Ground-state bootstrap of an anharmonic well in a magnetic field

A spinless particle of unit mass and charge moves in ℝ², with ħ = 1, in a uniform field B = 4 across the plane. H = ½(p − A)² + V, with A = ½B(−y, x) and
  V = −x² + 0.25x⁴ − y² + 0.5y⁴ + 0.1y³.
Bound the ground energy E₀ on both sides.

Bounds, including those on V and trial energies, are rounded outwards (lower ones down, upper ones up). Widths, growth factors and percentages come from the printed numbers, and keep two significant digits.

Expanded,
  H = 0.5p_x² + 0.5p_y² − 2xp_y + 2yp_x + 0.25x⁴ + 0.5y⁴ + 0.1y³ + x² + y².
Means are averaged over the symmetry x → −x with complex conjugation. The equations of motion are
  i[H, x] = p_x + 2y
  i[H, y] = p_y − 2x
  i[H, p_x] = 2p_y − x³ − 2x
  i[H, p_y] = −2p_x − 2y³ − 0.3y² − 2y
and stationarity gives
  O = x: ⟨p_x⟩ + 2⟨y⟩ = 0
  O = p_y: −2⟨p_x⟩ − 2⟨y³⟩ − 0.3⟨y²⟩ − 2⟨y⟩ = 0
  O = xy: ⟨xp_y⟩ + ⟨yp_x⟩ − 2⟨x²⟩ + 2⟨y²⟩ = 0
  O = xp_x: ⟨p_x²⟩ + 2⟨xp_y⟩ + 2⟨yp_x⟩ − ⟨x⁴⟩ − 2⟨x²⟩ = 0
  O = yp_y: ⟨p_y²⟩ − 2⟨xp_y⟩ − 2⟨yp_x⟩ − 2⟨y⁴⟩ − 0.3⟨y³⟩ − 2⟨y²⟩ = 0
No operator lowers the ground energy, so ⟨O†[H, O]⟩ ≥ 0:
  O = x − iy: −⟨xp_y⟩ + ⟨yp_x⟩ + 2⟨x²⟩ + 2⟨y²⟩ + 1 ≥ 0
  O = p_x + ip_y: −2⟨p_x²⟩ − 2⟨p_y²⟩ + ⟨x³p_y⟩ − 2⟨y³p_x⟩ − 0.3⟨y²p_x⟩ + 2⟨xp_y⟩ − 2⟨yp_x⟩ + 1.5⟨x²⟩ + 3⟨y²⟩ + 0.3⟨y⟩ + 2 ≥ 0
  O = p_x − ip_y: 2⟨p_x²⟩ + 2⟨p_y²⟩ − ⟨x³p_y⟩ + 2⟨y³p_x⟩ + 0.3⟨y²p_x⟩ − 2⟨xp_y⟩ + 2⟨yp_x⟩ + 1.5⟨x²⟩ + 3⟨y²⟩ + 0.3⟨y⟩ + 2 ≥ 0
  O = p_x − ix: −⟨p_x²⟩ + 2⟨xp_y⟩ − 2⟨yp_x⟩ − ⟨x⁴⟩ − 0.5⟨x²⟩ + 1.5 ≥ 0
  O = p_y − iy: −⟨p_y²⟩ + 2⟨xp_y⟩ − 2⟨yp_x⟩ − 2⟨y⁴⟩ − 0.3⟨y³⟩ + ⟨y²⟩ + 0.3⟨y⟩ + 1.5 ≥ 0

The lowest Landau level and V ≥ −1.613, which a sum of squares proves, give E₀ ≥ 0.387. With mixed moments, H equals 0.43 + v†Gv, where the positive pivots of G's Gaussian elimination show that it is a sum of squares:
  v = (ip_y, p_x, y², x², y, ix, 1), G = [0.5, 0.4965, −0.0495, 0, 0.9891, −1, 0.0502; 0.4965, 0.5, 0, 0, 1, −0.9947, 0; −0.0495, 0, 0.5, 0, 0.05, 0.0868, −0.5045; 0, 0, 0, 0.25, 0, 0, −0.5011; 0.9891, 1, 0.05, 0, 2.009, −1.983, −0.0495; −1, −0.9947, 0.0868, 0, −1.983, 2.0022, −0.088; 0.0502, 0, −0.5045, −0.5011, −0.0495, −0.088, 1.5538], pivots ≈ 0.50, 0.0070, 0.15, 0.25, 0.0035, 0.0017, 0.040
So E₀ ≥ 0.43.

By themselves, squares O†O with O above weight 2 add nothing, since their leading terms can't cancel. They count in the rows that impose both ⟨O†O⟩ ≥ 0 and ⟨O†[H, O]⟩ ≥ 0. The weights are 1 for x and y and 2 for each momentum. The table has the least and greatest ⟨H⟩ that the constraints allow, for all O up to a weight, from exactly checked semidefinite duals. The width between them is relative to E₀ − min V ≈ 2.65.

constraints | free moments | lower | upper | width | seconds
squares only | 16 | 0.48 | none | — | 0.02
both, weight 2 | 13 | 0.48 | 1.53 | 0.40 | 0.04
both, weight 3 | 27 | 0.91 | 1.51 | 0.23 | 0.1
both, weight 4 | 43 | 1.022 | 1.37 | 0.13 | 0.4
both, weight 5 | 70 | 1.03912 | 1.17 | 0.049 | 2
both, weight 6 | 99 | 1.039995 | 1.0451 | 0.0019 | 11
both, weight 7 | 143 | 1.04003063 | 1.0435 | 0.0013 | 53

A trial state with 46 oscillator states a mode gives E₀ ≤ 1.04003078. With constraints left out at weight 5, each bound's distance from the opposite end of the best interval, [1.04003063, 1.04003078], grows by the factor in brackets:

restriction | lower | upper
momenta appear in no product | 0.77 (×300) | 1.52 (×3.7)
no product of two momenta | 1.029 (×12) | 1.31 (×2.1)
no O above weight 2 mixes variables | 0.969 (×78) | 1.44 (×3.1)
⟨O†[H, O]⟩ ≥ 0 only to weight 4, stationarity kept | 1.022 (×20) | 1.37 (×2.5)
⟨O†O⟩ only to weight 4 | 1.0352 (×5.3) | 1.25 (×1.6)

With ⟨H⟩ at most the trial state's energy, the constraints bound other means, beside uncertified values.

mean of | certified at weight 5 | an optimum with squares only
L = xp_y − yp_x | [3.793, 3.870] | 5.06
x² + y² | [2.321, 2.353] | 3.03
y | [−0.583, −0.533] | −0.24
x² − y² | [0.919, 0.961] | 0.97
(x² + y²)² | [6.79, 6.95] | 9.22

The trial states (x + iy)ᵐ exp(−(x² + y²)/4v) have energies
  m = 0: 0.25/v + 2v + 2.25v² ≤ 1.630 at v = 0.28
  m = 1: 0.5/v − 2 + 4v + 6.75v² ≤ 1.420 at v = 0.26
  m = 2: 0.75/v − 4 + 6v + 13.5v² ≤ 1.343 at v = 0.24
  m = 3: 1/v − 6 + 8v + 22.5v² ≤ 1.379 at v = 0.23
At B = 0, weight 5 and a trial state put the ground energy in [−0.245403, −0.245384], so the diamagnetic shift is in [1.2854146, 1.2854338]. Keeping the zero-field state adds B²⟨x² + y²⟩/8 ≈ 3.69, which is 190% above the shift's upper bound. In other fields, at weight 5:

B | E₀ | ⟨xp_y − yp_x⟩
2 | [0.252, 0.300] | [1.25, 1.58]
6 | [1.90, 2.10] | [5.2, 6.9]
8 | [2.81, 3.08] | [7.2, 9.9]